Effective mass along ∇z from the ground state's density, in a tetragonal lattice with space group P4̄2₁c

In the infinite continuum, H = −∇² + (∇²√ρ)/√ρ has ground state √ρ, where

ρ = 1 + 0.25 C₁ − 0.35 C₂ + 0.1 C₃
C₁ = cos x cos z + cos y cos z
C₂ = cos x sin 2z − cos y sin 2z
C₃ = sin 2x sin y − sin x sin 2y

The coordinates are the phases of the reciprocal basis vectors, in which ∇² = ∂x² + ∂y² + 0.75∂z². For small k along ∇z the lowest band is φ|k|². Bound φ = m/m*, which is also a mean-field condensate's superfluid fraction at this density.

Bounds are rounded outwards (lower ones down, upper ones up). Percentages come from the printed numbers.

For periodic u, the state √ρ exp(iκ(z + u)) has energy κ²J, where J = ⟨ρ|∇(z + u)|²⟩ is a mean over the cell. The best u is exact to order κ², so φ = min J/0.75. Subdividing the cell proves 0.29 ≤ ρ ≤ 1.71, so φ ≥ 0.29. By Cauchy–Schwarz, any conserved current also gives a lower bound. A uniform one gives φ ≥ 1/⟨1/ρ⟩ ≥ 0.88, and straight streamlines (Leggett) the mean of each line's harmonic mean, φ ≥ 0.89. At fixed z, ρ averages to 1, so no u(z) improves on φ ≤ 1.

Any u has a residual r = ∇·ρ∇(z + u), and correcting it would lower J by exactly ⟨r (−∇·ρ∇)⁻¹ r⟩. Replacing ρ there by its extremes puts the minimum between J − R/0.29 and J − R/1.71, where R = ⟨r (−∇²)⁻¹ r⟩. These 14 waves are needed, with −∇²f = tf:

wave | t | mean square
f₁ = cos x sin z + cos y sin z | 1.75 | 1/2
f₂ = cos x cos 2z − cos y cos 2z | 4 | 1/2
f₃ = sin 2z | 3 | 1/2
f₄ = cos 2x cos z − cos 2y cos z | 4.75 | 1/2
f₅ = sin x sin y cos 2z | 5 | 1/8
f₆ = cos x cos y sin 2z | 5 | 1/8
f₇ = cos 2x sin 2z + cos 2y sin 2z | 7 | 1/2
f₈ = sin 3x sin y sin z − sin x sin 3y sin z | 10.75 | 1/4
f₉ = cos 2x cos 3z − cos 2y cos 3z | 10.75 | 1/2
f₁₀ = sin 2x sin 2y cos 2z | 11 | 1/8
f₁₁ = sin 4z | 12 | 1/2
f₁₂ = sin 3x sin y cos 2z + sin x sin 3y cos 2z | 13 | 1/4
f₁₃ = cos x cos y sin 4z | 14 | 1/8
f₁₄ = cos 2x sin 4z + cos 2y sin 4z | 16 | 1/2

∇z·∇C₁ = −0.75 f₁, ∇z·∇C₂ = 1.5 f₂ and ∇z·∇C₃ = 0. So u = 0 has r = −0.1875 f₁ − 0.525 f₂ and R = 0.1875²×(1/2)/1.75 + 0.525²×(1/2)/4 ≈ 0.04450, giving 0.795 ≤ φ ≤ 0.966, which gains nothing from below. Next vary u in f₁ and f₂.

−∇·(C₁∇f₁) = (3/4) f₃ + (5/2) f₆ + (7/8) f₇
−∇·(C₂∇f₁) = (5/16) f₄ − (17/16) f₉
−∇·(C₃∇f₁) = (15/8) f₈
−∇·(C₁∇f₂) = (7/8) f₄ + (13/8) f₉
−∇·(C₂∇f₂) = 3 f₁₁ − 7 f₁₃ + 2 f₁₄
−∇·(C₃∇f₂) = 2 f₅ − 5 f₁₀ + 3 f₁₂

With coefficients c₁ and c₂, J = 0.75 + 0.1875 c₁ + 0.525 c₂ + 0.875 c₁² + 2 c₂². Near its minimum, u = −0.11 f₁ − 0.13 f₂ has J ≈ 0.7055 and
r = 0.005 f₁ − 0.005 f₂ + 0.020625 f₃ + 0.01640625 f₄ + 0.026 f₅ + 0.06875 f₆ + 0.0240625 f₇ + 0.020625 f₈ + 0.09371875 f₉ − 0.065 f₁₀ − 0.1365 f₁₁ + 0.039 f₁₂ + 0.3185 f₁₃ − 0.091 f₁₄.
Then R ≈ 0.00272 (its largest parts being 33% from f₁₃, 29% from f₁₁ and 15% from f₉), so 0.928 ≤ φ ≤ 0.939. The best u has the symmetry of ∇z·∇ρ, and all such waves up to a cutoff give:

symmetrized waves in u | J/0.75 ≤ | φ ≥ | φ ≤ | width/(1 − φ) | time
5 with t ≤ 4 | 0.941 | 0.928 | 0.939 | 17% | 1 ms
11 with t ≤ 5.75 | 0.9404 | 0.9287 | 0.9384 | 15% | 5 ms
26 with t ≤ 11.75 | 0.9397 | 0.9301 | 0.9381 | 13% | 1 ms
58 with t ≤ 20 | 0.93668 | 0.93559 | 0.93650 | 1.4% | 2 ms
128 with t ≤ 35 | 0.93633 | 0.93618 | 0.93631 | 0.20% | 7 ms
283 with t ≤ 59.75 | 0.936276 | 0.936256 | 0.936273 | 0.027% | 15 ms
469 with t ≤ 84 | 0.9362691 | 0.9362660 | 0.9362686 | 0.0041% | 26 ms

So 1.0680695 ≤ m*/m ≤ 1.0680726. Second order in ρ − 1 gives 1 − 0.04450/0.75, which is provably too high, by about 6.9% of 1 − φ. Along ∇x, φ lies in [0.9799, 0.9800], so that direction is lighter.

Changing the modulation gives:

ρ | second order | certified φ
1 + 0.125 C₁ − 0.175 C₂ + 0.05 C₃ | 0.9852 | [0.9849, 0.9850]
1 − 0.35 C₂ + 0.1 C₃ | 0.9541 | [0.9507, 0.9508]
1 + 0.25 C₁ + 0.1 C₃ | 0.9866 | [0.9862, 0.9863]
1 + 0.25 C₁ − 0.35 C₂ | 0.9407 | [0.9364, 0.9365]